Ground-state bootstrap of an anharmonic well in a magnetic field

A spinless particle of unit mass and charge moves in ℝ³, with ħ = 1, in a uniform field B = 0.5 along z. H = ½(p − A)² + V, with A = ½B(−y, x, 0) and
  V = 0.5(x² + y² + z²) + 0.5(x² + y² + z²)² − 0.25(x²y² + x²z² + y²z²).
Bound the ground energy E₀ on both sides.

Bounds, including those on V and trial energies, are rounded outwards (lower ones down, upper ones up). Widths and growth factors come from the printed numbers, and keep two significant digits.

Expanded,
  H = 0.5p_x² + 0.5p_y² + 0.5p_z² − 0.25xp_y + 0.25yp_x + 0.5x⁴ + 0.75x²y² + 0.75x²z² + 0.5y⁴ + 0.75y²z² + 0.5z⁴ + 0.53125x² + 0.53125y² + 0.5z².
Means are averaged over the symmetries z → −z; (x, y) → (−x, −y); y → −y with complex conjugation; (x, y) → (y, −x). The equations of motion are
  i[H, x] = p_x + 0.25y
  i[H, y] = p_y − 0.25x
  i[H, z] = p_z
  i[H, p_x] = 0.25p_y − 2x³ − 1.5xy² − 1.5xz² − 1.0625x
  i[H, p_y] = −0.25p_x − 1.5x²y − 2y³ − 1.5yz² − 1.0625y
  i[H, p_z] = −1.5x²z − 1.5y²z − 2z³ − z
and stationarity gives
  O = xp_x: (16⟨p_x²⟩ + 4⟨xp_y⟩ + 4⟨yp_x⟩ − 32⟨x⁴⟩ − 24⟨x²y²⟩ − 24⟨x²z²⟩ − 17⟨x²⟩)/16 = 0
  O = yp_y: (16⟨p_y²⟩ − 4⟨xp_y⟩ − 4⟨yp_x⟩ − 24⟨x²y²⟩ − 32⟨y⁴⟩ − 24⟨y²z²⟩ − 17⟨y²⟩)/16 = 0
  O = zp_z: ⟨p_z²⟩ − 1.5⟨x²z²⟩ − 1.5⟨y²z²⟩ − 2⟨z⁴⟩ − ⟨z²⟩ = 0
No operator lowers the ground energy, so ⟨O†[H, O]⟩ ≥ 0:
  O = x − iy: −⟨xp_y⟩ + ⟨yp_x⟩ + 0.25⟨x²⟩ + 0.25⟨y²⟩ + 1 ≥ 0
  O = p_x + ip_y: (−4⟨p_x²⟩ − 4⟨p_y²⟩ + 32⟨x³p_y⟩ − 24⟨x²yp_x⟩ + 24⟨xy²p_y⟩ + 24⟨xz²p_y⟩ − 32⟨y³p_x⟩ − 24⟨yz²p_x⟩ + 17⟨xp_y⟩ − 17⟨yp_x⟩ + 60⟨x²⟩ + 60⟨y²⟩ + 24⟨z²⟩ + 17)/16 ≥ 0
  O = p_x − ip_y: (4⟨p_x²⟩ + 4⟨p_y²⟩ − 32⟨x³p_y⟩ + 24⟨x²yp_x⟩ − 24⟨xy²p_y⟩ − 24⟨xz²p_y⟩ + 32⟨y³p_x⟩ + 24⟨yz²p_x⟩ − 17⟨xp_y⟩ + 17⟨yp_x⟩ + 60⟨x²⟩ + 60⟨y²⟩ + 24⟨z²⟩ + 17)/16 ≥ 0
  O = p_x − ix: (−32⟨p_x²⟩ + 8⟨xp_y⟩ − 8⟨yp_x⟩ − 64⟨x⁴⟩ − 48⟨x²y²⟩ − 48⟨x²z²⟩ + 62⟨x²⟩ + 24⟨y²⟩ + 24⟨z²⟩ + 33)/32 ≥ 0
  O = p_z − iz: −⟨p_z²⟩ − 1.5⟨x²z²⟩ − 1.5⟨y²z²⟩ − 2⟨z⁴⟩ + 0.75⟨x²⟩ + 0.75⟨y²⟩ + 2⟨z²⟩ + 1 ≥ 0
Products of x and p are Weyl-ordered.

The lowest Landau level and V ≥ −0.001, which a sum of squares proves, give E₀ ≥ 0.249. With mixed moments, H equals 2.04 + Σ v†Gv, where the positive pivots of G's Gaussian elimination show that it is a sum of squares:
  v = (z², y², x², 1), G = [0.5, 0.375, 0.375, −0.39; 0.375, 0.5, 0.375, −0.389375; 0.375, 0.375, 0.5, −0.389375; −0.39, −0.389375, −0.389375, 0.374], pivots ≈ 0.50, 0.22, 0.18, 0.0097
    v†Gv = 0.5x⁴ + 0.75x²y² + 0.75x²z² + 0.5y⁴ + 0.75y²z² + 0.5z⁴ − 0.77875x² − 0.77875y² − 0.78z² + 0.374
  v = (p_y, ip_x, iy, x), G = [0.5, −0.077, −0.808, −0.125; −0.077, 0.5, 0.125, 0.808; −0.808, 0.125, 1.31, 0.202; −0.125, 0.808, 0.202, 1.31], pivots ≈ 0.50, 0.49, 0.0043, 0.0041
    v†Gv = 0.5p_x² + 0.5p_y² − 0.25xp_y + 0.25yp_x + 1.31x² + 1.31y² − 1.616
  v = (ip_z, z), G = [0.5, 0.798; 0.798, 1.28], pivots ≈ 0.50, 0.0064
    v†Gv = 0.5p_z² + 1.28z² − 0.798
So E₀ ≥ 2.04.

By themselves, squares O†O with O above weight 2 add nothing, since their leading terms can't cancel. They count in the rows that impose both ⟨O†O⟩ ≥ 0 and ⟨O†[H, O]⟩ ≥ 0. The weights are 1 for x, y and z and 2 for each momentum. The table has the least and greatest ⟨H⟩ that the constraints allow, for all O up to a weight, from exactly checked semidefinite duals. The width between them is relative to E₀ − min V ≈ 2.29.

constraints | free moments | lower | upper | width | seconds
squares only | 9 | 2.05 | none | — | 0.03
both, weight 2 | 9 | 2.05 | 2.63 | 0.25 | 0.07
both, weight 3 | 22 | 2.2879 | 2.311 | 0.010 | 0.1
both, weight 4 | 44 | 2.2890820 | 2.28927 | 8.2×10⁻⁵ | 0.8
both, weight 5 | 83 | 2.28908613 | 2.28908622 | 3.9×10⁻⁸ | 5

A trial state with 24 oscillator states a mode gives E₀ ≤ 2.28908614. With constraints left out at weight 3, each bound's distance from the opposite end of the best interval, [2.28908613, 2.28908614], grows by the factor in brackets:

restriction | lower | upper
momenta appear in no product | 2.2836 (×4.6) | 2.63 (×16)
no O above weight 2 mixes variables | 2.274 (×13) | 2.330 (×1.9)
⟨O†[H, O]⟩ ≥ 0 only to weight 2, stationarity kept | 2.05 (×200) | 2.63 (×16)
⟨O†O⟩ only to weight 2 | 2.05 (×200) | 2.63 (×16)

With ⟨H⟩ at most the trial state's energy, the constraints bound other means, beside uncertified values.

mean of | certified at weight 3 | an optimum with squares only
L = xp_y − yp_x | [−0.0007, 0.0009] | 0 within 10⁻⁴
x² + y² | [0.5438, 0.5467] | 0.62
(x² + y²)² | [0.5608, 0.5669] | 0.38

The trial states (x + iy)ᵐ exp(−(x² + y²)/4v − z²/1.08) have energies
  m = 0: 0.25/v + 381949/540000 + 1.4675v + 3.75v² ≤ 2.303 at v = 0.27
  m = 1: 0.5/v + 246949/540000 + 2.935v + 11.25v² ≤ 3.894 at v = 0.24
At B = 0, weight 3 and a trial state put the ground energy in [2.2708, 2.2720], so the diamagnetic shift is in [0.01708, 0.01829]. In other fields, at weight 3:

B | E₀ | ⟨xp_y − yp_x⟩
0.25 | [2.275, 2.298] | [−0.0043, 0.0050]
0.75 | [2.309, 2.331] | [−0.0034, 0.0055]
1 | [2.338, 2.360] | [−0.0030, 0.0056]